Thermal magnetization of the spin-½ anisotropic XY antiferromagnet in a field on the triangular tube at T = 6

The infinite triangular tube has sites A, B and C in each cell (x). With a bare letter meaning cell 0, the bonds of type 1 are the translates of A–A(1), B–B(1) and C–C(1); those of type 2 are the translates of A–B, A–C and B–C. Each site has Pauli matrices X, Y, Z, and H is the sum of 2 XᵢXⱼ + YᵢYⱼ over bonds of type 1, (1/2) XᵢXⱼ + (1/4) YᵢYⱼ over bonds of type 2 and −2 Zᵢ over sites. Bound ⟨Z₁⟩, where spin 1 is on A, in any equilibrium state at temperature T = 6 that has all of H's symmetries.

Bounds are rounded outwards (lower ones down, upper ones up), unless marked "about". Gaps come from the printed numbers.

In equilibrium no local operator a can lower the free energy, which gives the energy–entropy balance ⟨a†[H,a]⟩/T ≥ ⟨a†a⟩ ln(⟨a†a⟩/⟨aa†⟩). The right side is convex, and so at least its tangent (1 + t)⟨a†a⟩ − c⟨aa†⟩ whenever c ≥ eᵗ.

Number the nearby sites 2 = A(1), 3 = A(−1), 4 = B, 5 = C, 6 = A(2), 7 = B(1), 8 = C(1). Then [H, X₁] = −2iZ₁Y₂ − 2iZ₁Y₃ − (1/2)iZ₁Y₄ − (1/2)iZ₁Y₅ − 4iY₁ and [H, Z₁] = −4iY₁X₂ − 4iY₁X₃ + 2iX₁Y₂ + 2iX₁Y₃ − iY₁X₄ + (1/2)iX₁Y₄ − iY₁X₅ + (1/2)iX₁Y₅, and so on. Symmetry, with complex conjugation, reduces the averages needed below to m₁ = ⟨Z₁⟩, m₂ = ⟨X₁X₂⟩, m₃ = ⟨Y₁Y₂⟩, m₄ = ⟨Y₁Y₄⟩, m₅ = ⟨X₁X₄⟩, m₆ = ⟨Z₁Z₂⟩, m₇ = ⟨Z₁Y₂Y₃⟩, m₈ = ⟨Z₁Y₂Y₄⟩, m₉ = ⟨Z₁X₂X₃⟩ and m₁₀ = ⟨Z₁X₂X₄⟩. Each inequality is scaled to whole numbers.

For a lower bound:
a = X₂ + iY₂ has ⟨a†a⟩ = 2 − 2m₁, ⟨aa†⟩ = 2 + 2m₁ and ⟨a†[H,a]⟩ = −8 + 8m₁ − 8m₂ − 4m₃ − m₄ − 2m₅, and with t = 1/4, c = 9/7 gives −53 + 269m₁ − 56m₂ − 28m₃ − 7m₄ − 14m₅ ≥ 0.
As no m exceeds 1 in size, m₁ ≥ −52/269, about −0.193.

For an upper bound:
a = X₂ − iY₂ − X₁ + iY₁ has ⟨a†a⟩ = 4 + 4m₁ − 2m₂ − 2m₃, ⟨aa†⟩ = 4 − 4m₁ − 2m₂ − 2m₃ and ⟨a†[H,a]⟩ = 16 + 4m₁ − 24m₂ − 16m₃ − 2m₄ − 4m₅ − 12m₆ − 4m₇ − 2m₈ − 8m₉ − 4m₁₀, and with t = 1, c = 11/4 gives 34 − 110m₁ − 33m₂ − 25m₃ − 2m₄ − 4m₅ − 12m₆ − 4m₇ − 2m₈ − 8m₉ − 4m₁₀ ≥ 0.
a = X₂ − iY₂ + X₁ − iY₁ has ⟨a†a⟩ = 4 + 4m₁ + 2m₂ + 2m₃, ⟨aa†⟩ = 4 − 4m₁ + 2m₂ + 2m₃ and ⟨a†[H,a]⟩ = 16 + 28m₁ − 8m₂ − 2m₄ − 4m₅ + 12m₆ + 4m₇ + 2m₈ + 8m₉ + 4m₁₀, and with t = 3/2, c = 9/2 gives 32 − 70m₁ + 8m₂ + 12m₃ − m₄ − 2m₅ + 6m₆ + 2m₇ + m₈ + 4m₉ + 2m₁₀ ≥ 0.
Added with weights 1, 2, these make 98 − 250m₁ − 17m₂ − m₃ − 4m₄ − 8m₅ ≥ 0. As no m exceeds 1 in size, m₁ ≤ 64/125, about 0.512.

Imposing this for every a on k connected sites, at 12 equally spaced t up to ±1.375, with stationarity and positive density matrices on k + 1 sites, is a semidefinite program. Gaps are relative to a 14-site cluster's uncertified 0.29.
k | shapes of k sites | unknown averages | m₁ ≥ | m₁ ≤ | gap | time
1 | 1 | 7 | −0.126 | 0.497 | 215% | 0.08 s
2 | 2 | 28 | 0.155 | 0.395 | 83% | 0.2 s
3 | 3 | 173 | 0.205 | 0.354 | 51% | 6 s

At k = 3, the range is [−0.962, 0.963] without the balance inequalities, [0.201, 0.563] with only the negative t, [0.173, 0.354] with only the positive t, and [0.197, 0.361] with four t up to ±1.125. Leaving out stationarity gives [0.202, 0.358]. At other temperatures, with the t spaced to suit, it is [0.077, 0.088] at T = 24, [0.138, 0.181] at T = 12, [0.225, 0.563] at T = 3 and [0.185, 0.692] at T = 3/2.